Building a superpotential for a power-law potential, one function at a time

In the continuum in three dimensions, H = −∇² + V(r) (ħ = 1, mass ½), with V(r) = √r. Bound the lowest level E with ℓ = 0 and with ℓ = 1 by factorizing H. Errors are relative to the kinetic energy.

Bounds are rounded outwards (lower ones down, upper ones up). Errors come from the printed numbers, unless stated otherwise.

For ℓ = 0 and any φ(r), let A = d/dr − 1/r + φ. On reduced radial functions H = A†A + L, where L = V + φ′ + 2φ/r − φ², so E ≥ inf L (Barta), as A†A ≥ 0. If the solution of Au = 0 has a finite norm and energy, it gives the upper bound ⟨L⟩. Maximizing inf L is a convex problem. Of 28 candidate terms, each step adds the one that does best and can be rounded and proved in interval arithmetic, with near ties going to the shorter formula. A few of the others, picked by rank, are compared with it, using unrounded and uncertified optima. The tables give each step's bounds, L at a few radii, and the time to round and prove the lower bound. Errors are measured from the middle of the node count's interval.

1. Alone, r^(1/4) leaves an error of 29%. Using r/√(1 + r²) instead would make it 1.1 times as large, and using a constant instead would make it 1.8 times as large. With φ = 0.5r^(1/4), L = 1.125/r^(3/4) + 0.75√r ≥ 1.728, tightest at r ≈ 1.9. Here u = r exp(−0.4r^(5/4)).
2. Adding r e^(−0.1r) removes 92% of the error. That gain would be 98% as large with r/√(25 + r²), 4.7% with 1/(5 + r) and under 1% with 1/r. With φ = 0.18r^(1/4) + 0.216r e^(−0.1r), L = 0.405/r^(3/4) + 0.9676√r + 0.648e^(−0.1r) − 0.0216r e^(−0.1r) − 0.07776r^(5/4) e^(−0.1r) − 0.046656r²e^(−0.2r) ≥ 1.8245, tightest at r ≈ 1.4 and 4.0. Here u = r exp(−0.144r^(5/4) + 21.6e^(−0.1r) + 2.16r e^(−0.1r)).
3. Adding r/√(1 + r²) removes 81% of the error. That gain would be 84% as large with r/(0.25 + r²), 5.7% with 1/(1 + r) and under 1% with 1/r. With φ = 0.043r^(1/4) + 0.233r e^(−0.1r) + 0.1419r/√(1 + r²), φ′ = 0.01075/r^(3/4) + 0.0233(10 − r)e^(−0.1r) + 0.1419/(1 + r²)^(3/2) and L ≥ 1.8317, tightest at r ≈ 1.5 and 3.3.

A validated node count gives 1.8333936 < E < 1.8333937, with a kinetic energy near 0.367.
step | lower | error | upper | error | L(0.3) | L(1.2) | L(2.1) | L(3.4) | L(6) | time
1 | 1.728 | 29% | 1.845 | 3.2% | 3.186 | 1.803 | 1.732 | 1.832 | 2.131 | 7 ms
2 | 1.8245 | 2.4% | 1.83361 | 0.059% | 2.1309 | 1.8255 | 1.8283 | 1.8261 | 1.8536 | 20 ms
3 | 1.8317 | 0.46% | 1.833433 | 0.011% | 1.8348 | 1.8323 | 1.8325 | 1.8318 | 1.8792 | 50 ms

Refitting without one term multiplies the final unrounded error by 44 (r^(1/4)), 61 (r e^(−0.1r)) and 5.6 (r/√(1 + r²)). At step 3 the dual optimum (uncertified), the lowest-energy distribution that these terms can't rule out, puts probabilities 0.03, 0.53 and 0.44 at r ≈ 0.363, 1.44 and 3.41. Its ⟨r⟩ ≈ 2.27 and ⟨V⟩ ≈ 1.47 compare with the true 2.28 and 1.47.

For ℓ = 1, L = V + φ′ + 4φ/r − φ².

1. Alone, r^(1/4) leaves an error of 16%. Using r/√(4 + r²) instead would make it 1.3 times as large, and using r e^(−0.2r) instead would make it 1.4 times as large. With φ = 0.5r^(1/4), L = 2.125/r^(3/4) + 0.75√r ≥ 2.229, tightest at r ≈ 3.2. Here u = r² exp(−0.4r^(5/4)).
2. Adding r/(100 + r²) removes 93% of the error. That gain would be 99% as large with r e^(−0.1r). With φ = 0.19r^(1/4) + 13.45r/(100 + r²), L = 0.8075/r^(3/4) + 0.9639√r + 67.25/(100 + r²) − 5.111r^(5/4)/(100 + r²) − 207.8025r²/(100 + r²)² ≥ 2.2957, tightest at r ≈ 2.1 and 4.6. Here u = r² (100 + r²)^(−6.725) exp(−0.152r^(5/4)).
3. Adding r e^(−r²) removes 33% of the error. That gain would be 99% as large with r/(4 + r²). With φ = 0.18r^(1/4) + 13.82r/(100 + r²) − 0.055r e^(−r²), L = 0.765/r^(3/4) + 0.9676√r + 69.1/(100 + r²) − 4.9752r^(5/4)/(100 + r²) − 218.6324r²/(100 + r²)² − 0.275e^(−r²) + 0.0198r^(5/4) e^(−r²) + 0.11r²e^(−r²) + 1.5202r²e^(−r²)/(100 + r²) − 0.003025r²e^(−2r²) ≥ 2.2973, tightest at r ≈ 1.0, 2.2 and 4.7.

A validated node count gives 2.300496 < E < 2.300497, with a kinetic energy near 0.460.
step | lower | error | upper | error | L(1) | L(2.2) | L(3.4) | L(4.8) | L(7) | time
1 | 2.229 | 16% | 2.3089 | 1.8% | 2.875 | 2.289 | 2.232 | 2.298 | 2.478 | 5 ms
2 | 2.2957 | 1.0% | 2.30066 | 0.036% | 2.3663 | 2.2960 | 2.2981 | 2.2960 | 2.3400 | 20 ms
3 | 2.2973 | 0.69% | 2.30063 | 0.029% | 2.2978 | 2.2974 | 2.3001 | 2.2974 | 2.3388 | 70 ms

At step 2 the dual optimum (uncertified), the lowest-energy distribution that these terms can't rule out, puts probabilities 0.432 and 0.568 at r ≈ 2.12 and 4.54. Its ⟨r⟩ ≈ 3.49 and ⟨V⟩ ≈ 1.84 compare with the true 3.50 and 1.84.

These factorizations alone put the excitation energy between 0.4638 and 0.4690.